Pairing of 4 active spin-½ atoms in shells of a circular trap: quasi-spin bounds

Above two frozen levels, the model keeps four levels at ε = 0, 1, 2, 3 (in model units), with room for Ω = 3, 4, 5, 6 time-reversed pairs. All 4 spin-½ atoms are paired (seniority 0). With p_j pairs in level j, and S₊ = Σ S_j₊ creating a pair in any state,
H = 2 p₂ + 4 p₃ + 6 p₄ − G S₊S₋, G = 0.8.
Bound the lowest energy E in this sector.

Bounds are rounded outwards (lower ones down, upper ones up), and the terms that go into them to the safe side. Gaps come from the printed numbers, unless stated otherwise.

The levels are quasi-spins 3/2, 2, 5/2, 3, with S_j₊S_j₋ = p_j(Ω_j − p_j + 1). The Fermi sea p = (2, 0, 0, 0) gives E ≤ 0 − 0.8·(2·2) = −3.2. The total quasi-spin is ≤ 9, so its Casimir gives S₊S₋ ≤ 2·17 = 34 and E ≥ 0 − 0.8·34 = −27.2. The state φ that attains 34 fills each level to 1/9, and has energy (1/9)·64 − 27.2 ≤ −20.08.

Cauchy–Schwarz. With weights w = 0.215, 0.243, 0.263, 0.279 of sum 1, S₊S₋ ≤ Σ S_j₊S_j₋/w_j, so H ≥ Σ f_j(p_j) with convex f_j:
f₁ = −(0.8/0.215) p(4 − p), increments −11.16, −3.72, 3.72
f₂ = 2 p − (0.8/0.243) p(5 − p), increments −11.17, −4.58, 2.00, 8.58
f₃ = 4 p − (0.8/0.263) p(6 − p), increments −11.21, −5.13, 0.96, 7.04, 13.13
f₄ = 6 p − (0.8/0.279) p(7 − p), increments −11.20, −5.47, 0.27, 6.00, 11.73, 17.47
The 2 smallest increments end at −11.20 (next: −11.17) and give p = (0, 0, 1, 1), so E ≥ 0 + 0 − 11.21 − 11.205 ≥ −22.42.

Cooper pairs as bosons. Since p_j ≥ S_j₊S_j₋/Ω_j, Cauchy–Schwarz shows that each pair has at least the energy z, for any z < 0 with G Σ Ω_j/(2ε_j − z) ≤ 1. At z = −11.186 that sum is 0.8·(3/11.186 + 4/13.186 + 5/15.186 + 6/17.186) < 1, so E ≥ 2·(−11.186) ≥ −22.38.

Two-level pieces. Write H as a sum of three pieces, each with one step of the spectrum and a share of G, so that E is at least the sum of their minima. With q pairs above level k, a piece is tridiagonal in q, for two quasi-spins that Perron–Frobenius makes maximal.
k | piece | quasi-spins | q | lowest ≥
1 | 2 q − 0.272 S₊S₋ | 3/2, 15/2 | 0 to 2 | −6.186
2 | 2 q − 0.296 S₊S₋ | 7/2, 11/2 | 0 to 2 | −7.972
3 | 2 q − 0.232 S₊S₋ | 6, 3 | 0 to 2 | −6.896
Piece 1 has diagonal (−1.088, −2.896, −3.616) and off-diagonal −0.272·(√60, √84). Shifted by 6.186, its pivots are 5.10, 2.42, 0.0012 > 0.
Piece 2 has diagonal (−3.552, −3.328, −1.92) and off-diagonal −0.296·(√132, √140). Shifted by 7.972, its pivots are 4.42, 2.03, 0.0018 > 0.
Piece 3 has diagonal (−5.104, −2.176, 1.68) and off-diagonal −0.232·(√132, √120). Shifted by 6.896, its pivots are 1.79, 0.755, 0.024 > 0.
Summing all three, E ≥ −21.054.

Barta. No off-diagonal element of H is positive, so E is at least the least local energy Hψ/ψ of any ψ > 0. With the amplitude Π x_j^p_j on each placement of the 2 pairs, Hψ/ψ = Σ 2ε_j p_j − G[2 + (Σ p_j/x_j)(Σ (Ω_j − p_j) x_j)]. For x = 1, 0.8483, 0.7366, 0.6509, the five lowest of the 10 fillings p and the highest are
(0, 2, 0, 0): 4 − 0.8·(2 + 2.35766·12.285) ≥ −20.7711
(2, 0, 0, 0): 0 − 0.8·(2 + 2·11.9816) ≥ −20.7706
(0, 0, 2, 0): 8 − 0.8·(2 + 2.715178·12.5084) ≥ −20.7701
(0, 0, 0, 2): 12 − 0.8·(2 + 3.072669·12.6798) ≥ −20.7687
(0, 0, 1, 1): 10 − 0.8·(2 + 2.893924·12.5941) ≥ −20.7571
(1, 0, 0, 1): 6 − 0.8·(2 + 2.53634·12.3307) ≥ −20.6199
So E ≥ −20.7711.

The projected BCS state (S₁₊ + 0.85 S₂₊ + 0.74 S₃₊ + 0.65 S₄₊)²|0⟩/2! has a squared norm of about 58.5, the t² coefficient of (1 + t)³ (1 + 0.7225 t)⁴ (1 + 0.5476 t)⁵ (1 + 0.4225 t)⁶. It has ⟨p⟩ ≈ 0.521, 0.516, 0.497, 0.466 and, from unrounded values, Σ 2ε_j⟨p_j⟩ ≤ 5.81372 and ⟨S₊S₋⟩ ≥ 33.17463, so E ≤ 5.81372 − 0.8·33.17463 ≤ −20.7259. Barta's least and greatest local energies Hψ/ψ for a converged ψ > 0 (10 components, 10 ms) give −20.7262 ≤ E ≤ −20.7261, with ⟨p⟩ ≈ 0.521, 0.517, 0.495, 0.467. That upper bound is a gain of 17.5261 on the sea, of which this projected state misses 0.0011%.

The column G = 0.8 gives the gap from each lower bound above to −20.7261, as a share of that gain. The other two use their own gains, and retuned, unrounded bounds.
method | G = 0.2 | G = 0.8 | G = 3.2 | time
Casimir | 301% | 37% | 7.8% | <1 ms
Cauchy–Schwarz | 22% | 9.7% | 7.2% | 20 ms
bosons | 37% | 9.4% | 5.5% | 60 ms
two-level pieces | 44% | 1.9% | 0.090% | 30 ms
Barta | 11% | 0.26% | 0.011% | 10 ms